Ising network of six spins with a mode that stretches one bond and shortens another

With Pauli matrices X, Y, Z, and no cut-off on the quanta, whose energy is the unit,
H = h + a†a + gV(a + a†), g = 0.6,
h = X₁ + X₂ + X₃ + X₄ + X₅ + X₆ + 0.5(Z₁Z₂ + Z₁Z₆ + Z₂Z₃ + Z₂Z₅ + Z₂Z₆ + Z₃Z₄ + Z₃Z₅ + Z₃Z₆ + Z₄Z₅ + Z₄Z₆ + Z₅Z₆),
V = −Z₃Z₅ + Z₄Z₅.
Enclose the lowest energy E.

Bounds are rounded outwards (lower ones down, upper ones up). Gaps come from the printed numbers.

h has the lowest level −6.4718. With |A|² = A†A, dropping |a + gV|² leaves h − 0.36V² ≥ −7.434, where
V² = 2 − 2Z₃Z₄.
The bound ignores the commutators
C = [h, V] = 2i(Y₃Z₅ + Z₃Y₅ − Y₄Z₅ − Z₄Y₅),
D = [V, C] = −4(X₃ + X₄) − 8X₅ + 8Z₃Z₄X₅,
C†C = 16 − 8(Y₃Y₄ + Z₃Z₄ − X₃X₅ − X₄X₅).

Eigenstates have ⟨[H, Va]⟩ = ⟨(C − V)a − gV²⟩ = 0. Adding cg times this and its adjoint turns the square into |a + g(1 − c)V − gcC|², and leaves h − g²[(1 + c²)V² − c(1 − c)D + c²C†C]. Its lowest level, a lower bound on E for any c, is at least −7.156 at c = 0.05, −6.972 at 0.1, −6.882 at 0.15, −6.887 at 0.2 and −6.986 at 0.25 (near the best of eleven values tried, 30 ms in all). For c = 0.15 the operator is
h − 0.3681V² + 0.0459D − 0.0081C†C = −0.8658 + X₁ + X₂ + X₆ + 0.8164(X₃ + X₄) + 0.6328X₅ + 0.5(Z₁Z₂ + Z₁Z₆ + Z₂Z₃ + Z₂Z₅ + Z₂Z₆ + Z₃Z₅ + Z₃Z₆ + Z₄Z₅ + Z₄Z₆ + Z₅Z₆) + 0.0648(Y₃Y₄ − X₃X₅ − X₄X₅) + 1.301Z₃Z₄ + 0.3672Z₃Z₄X₅.

The adiabatic bound works with the coordinate q = (a + a†)/2 instead. The zero-point energy of an oscillator of frequency κ gives a†a ≥ (1 − κ²)q² − (1 − κ)/2, and what is left can be minimized at each q. The lowest level of h + 1.2qV is concave in q, so it lies above its chords, and its slope is at most 2.4 in size. At q = −1.4, −1.2, …, 1.4 it is at least −7.937, −7.579, −7.255, −6.973, −6.745, −6.581, −6.488, −6.472, −6.534, −6.671, −6.877, −7.142, −7.455, −7.805, −8.183. With κ = 0.35 the worst piece is −5.89 − 1.565q + 0.8775q² − 0.325, at q ≈ 0.892, so E ≥ −6.913. A finer and wider grid gives −6.908 at κ = 0.35, and a coherent state at q = 0.55 gives E ≤ −6.516.

Ritz gives −6.661 with 1 quantum, −6.712 with 2, −6.7366 with 4 and −6.7384311 with 8. From below, E ≥ x if every 64×64 pivot Fₙ = h + n − x − (n + 1)g²VFₙ₊₁⁻¹V is positive, where a completed square shows Fₙ ≥ n/2 for large n. With that and Ritz at 20 quanta, E is in [−6.7384327, −6.7384326] (0.1 s). Relative to the shift from h's level (≈ 0.267) the gaps are 261% (square), 54% (commutator) and 64% (adiabatic).

uncertified means | h | V² | D | C†C
lowest level at c = 0 | −6.36 | 2.97 | 18.10 | 29.18
at c = 0.15 | −6.39 | 2.82 | 17.17 | 29.41
Ritz state, with ⟨a†a⟩ ≈ 0.23 | −6.18 | 2.73 | 14.57 | 29.99

As g varies, with the lower bounds on the left:
g | square | commutator (c) | adiabatic (κ) | E | coherent state
0.15 | −6.525 | −6.494 (0.15) | −6.503 (0.95) | [−6.484, −6.483] | −6.472
0.3 | −6.690 | −6.563 (0.15) | −6.569 (0.85) | [−6.523, −6.522] | −6.472
0.45 | −6.985 | −6.686 (0.15) | −6.684 (0.65) | [−6.598, −6.597] | −6.475
0.6 | −7.434 | −6.882 (0.15) | −6.908 (0.35) | [−6.739, −6.738] | −6.516
0.9 | −8.889 | −7.893 (0.1) | −8.223 (0.1) | [−7.785, −7.784] | −7.743
1.2 | −11.160 | −10.165 (0.05) | −10.576 (0.05) | [−10.098, −10.097] | −10.084